Pairing of 8 active electrons in shells of a cubic grain: quasi-spin bounds

The model keeps six levels at ε = 0, 3, 6, 8, 9, 11 (in model units), with room for Ω = 1, 3, 3, 3, 1, 6 time-reversed pairs. All 8 electrons are paired (seniority 0). With p_j pairs in level j, and S₊ = Σ S_j₊ creating a pair in any state,
H = 6 p₂ + 12 p₃ + 16 p₄ + 18 p₅ + 22 p₆ − G S₊S₋, G = 0.6.
Bound the lowest energy E in this sector.

Bounds are rounded outwards (lower ones down, upper ones up), and the terms that go into them to the safe side. Gaps come from the printed numbers, unless stated otherwise.

The levels are quasi-spins 1/2, 3/2, 3/2, 3/2, 1/2, 3, with S_j₊S_j₋ = p_j(Ω_j − p_j + 1). The Fermi sea p = (1, 3, 0, 0, 0, 0) gives E ≤ 18 − 0.6·(1·1 + 3·1) = 15.6. The total quasi-spin is ≤ 17/2, so its Casimir gives S₊S₋ ≤ 4·14 = 56 and E ≥ 18 − 0.6·56 = −15.6. The state φ that attains 56 fills each level to 4/17, and has energy (4/17)·252 − 33.6 ≤ 25.70.

Pair vibrations (RPA). Close the lowest two levels, with four pairs and energy 18. Let b = S_j₋/√Ω_j above and S_j₊/√Ω_j below. Then b†b is at most the number of excitations and [b, b†] ≤ 1, so Bogoliubov's sum of squares for true bosons, if stable, still bounds H from below. Give the bosons the coupling 0.32, and bound the other 0.28 of G by the Casimir. The modes solve
1/z + 3/(z − 6) + 3/(12 − z) + 3/(16 − z) + 1/(18 − z) + 6/(22 − z) = 1/0.32.
At z = 8.497 the left side is at most 0.11769 + 1.20145 + 0.85641 + 0.39985 + 0.10523 + 0.44435 < 1/0.32, so this chemical potential is stable, and the roots below that are ≤ 0.349 and 8.497. Their shifts from the closed levels give the zero-point energy, so E ≥ 18 − (0.349 − 0) − (8.497 − 6) − 0.28·56 ≥ −0.53.

Cauchy–Schwarz. With weights w = 0.14, 0.259, 0.216, 0.146, 0.042, 0.197 of sum 1, S₊S₋ ≤ Σ S_j₊S_j₋/w_j, so H ≥ Σ f_j(p_j) with convex f_j:
f₁ = −(0.6/0.14) p(2 − p), increments −4.29
f₂ = 6 p − (0.6/0.259) p(4 − p), increments −0.95, 3.68, 8.32
f₃ = 12 p − (0.6/0.216) p(4 − p), increments 3.67, 9.22, 14.78
f₄ = 16 p − (0.6/0.146) p(4 − p), increments 3.67, 11.89, 20.11
f₅ = 18 p − (0.6/0.042) p(2 − p), increments 3.71
f₆ = 22 p − (0.6/0.197) p(7 − p), increments 3.73, 9.82, 15.91, 22.00, 28.09, 34.18
The 4 smallest increments end at 3.67 (next: 3.68) and give p = (1, 1, 1, 1, 0, 0), so E ≥ −4.286 − 0.95 + 3.666 + 3.671 + 0 + 0 ≥ 2.10.

Two-level pieces. Write H as a sum of five pieces, each with one step of the spectrum and a share of G, so that E is at least the sum of their minima. With q pairs above level k, a piece is tridiagonal in q, for two quasi-spins that Perron–Frobenius makes maximal.
k | piece | quasi-spins | q | lowest ≥
1 | 6 q − 0.006 S₊S₋ | 1/2, 8 | 3 to 4 | 17.741
2 | 6 q − 0.318 S₊S₋ | 2, 13/2 | 0 to 4 | −4.565
3 | 4 q − 0.174 S₊S₋ | 7/2, 5 | 0 to 4 | −4.479
4 | 2 q − 0.048 S₊S₋ | 5, 7/2 | 0 to 4 | −1.579
5 | 4 q − 0.054 S₊S₋ | 11/2, 3 | 0 to 4 | −1.869
Piece 1 has diagonal (17.742, 23.688) and off-diagonal −0.006·(√52). Shifted by −17.741, its pivots are 0.00100, 4.1 > 0.
Piece 2 has diagonal (−1.272, −0.042, 2.46, 6.234, 11.28) and off-diagonal −0.318·(√52, 12, √198, √160). Shifted by 4.565, its pivots are 3.29, 2.93, 2.05, 1.02, 0.058 > 0.
Piece 3 has diagonal (−2.784, −0.35, 2.78, 6.606, 11.128) and off-diagonal −0.174·(√160, √270, √288, 14). Shifted by 4.479, its pivots are 1.70, 1.27, 0.828, 0.553, 4.9 > 0.
Summing all five, E ≥ 5.24.

Barta. No off-diagonal element of H is positive, so E is at least the least local energy Hψ/ψ of any ψ > 0. With the amplitude Π x_j^p_j on each placement of the 4 pairs, Hψ/ψ = Σ 2ε_j p_j − G[4 + (Σ p_j/x_j)(Σ (Ω_j − p_j) x_j)]. For x = 1, 0.693, 0.287, 0.213, 0.192, 0.156, the five lowest of the 82 fillings p and the highest are
(0, 0, 0, 3, 1, 0): 66 − 0.6·(4 + 19.293·4.876) ≥ 7.15
(1, 0, 3, 0, 0, 0): 36 − 0.6·(4 + 11.453·3.846) ≥ 7.17
(1, 3, 0, 0, 0, 0): 18 − 0.6·(4 + 5.33·2.628) ≥ 7.19
(0, 0, 0, 3, 0, 1): 70 − 0.6·(4 + 20.495·4.912) ≥ 7.19
(0, 0, 1, 3, 0, 0): 60 − 0.6·(4 + 17.569·4.781) ≥ 7.20
(0, 2, 0, 0, 0, 2): 56 − 0.6·(4 + 15.707·4.009) ≥ 15.81
So E ≥ 7.15.

The projected BCS state (S₁₊ + 0.52 S₂₊ + 0.21 S₃₊ + 0.14 S₄₊ + 0.12 S₅₊ + 0.092 S₆₊)⁴|0⟩/4! has a squared norm of about 0.115, the t⁴ coefficient of (1 + t) (1 + 0.2704 t)³ (1 + 0.0441 t)³ (1 + 0.0196 t)³ (1 + 0.0144 t) (1 + 0.008464 t)⁶. It has ⟨p⟩ ≈ 0.886, 1.96, 0.571, 0.271, 0.0674, 0.242 and, from unrounded values, Σ 2ε_j⟨p_j⟩ ≤ 29.5013 and ⟨S₊S₋⟩ ≥ 32.6848, so E ≤ 29.5013 − 0.6·32.6848 ≤ 9.891. Barta's least and greatest local energies Hψ/ψ for a converged ψ > 0 (82 components, 20 ms) give 9.805 ≤ E ≤ 9.806, with ⟨p⟩ ≈ 0.887, 2.00, 0.553, 0.263, 0.0649, 0.235. That upper bound is a gain of 5.794 on the sea, of which this projected state misses 1.5%.

The column G = 0.6 gives the gap from each lower bound above to 9.806, as a share of that gain. The other two use their own gains, and retuned, unrounded bounds.
method | G = 0.15 | G = 0.6 | G = 2.4 | time
Casimir | 5936% | 438% | 43% | <1 ms
bosons | 5.9% | 178% | 25% | 0.1 s
Cauchy–Schwarz | 512% | 133% | 34% | 60 ms
two-level pieces | 147% | 79% | 3.1% | 0.1 s
Barta | 232% | 46% | 1.1% | 50 ms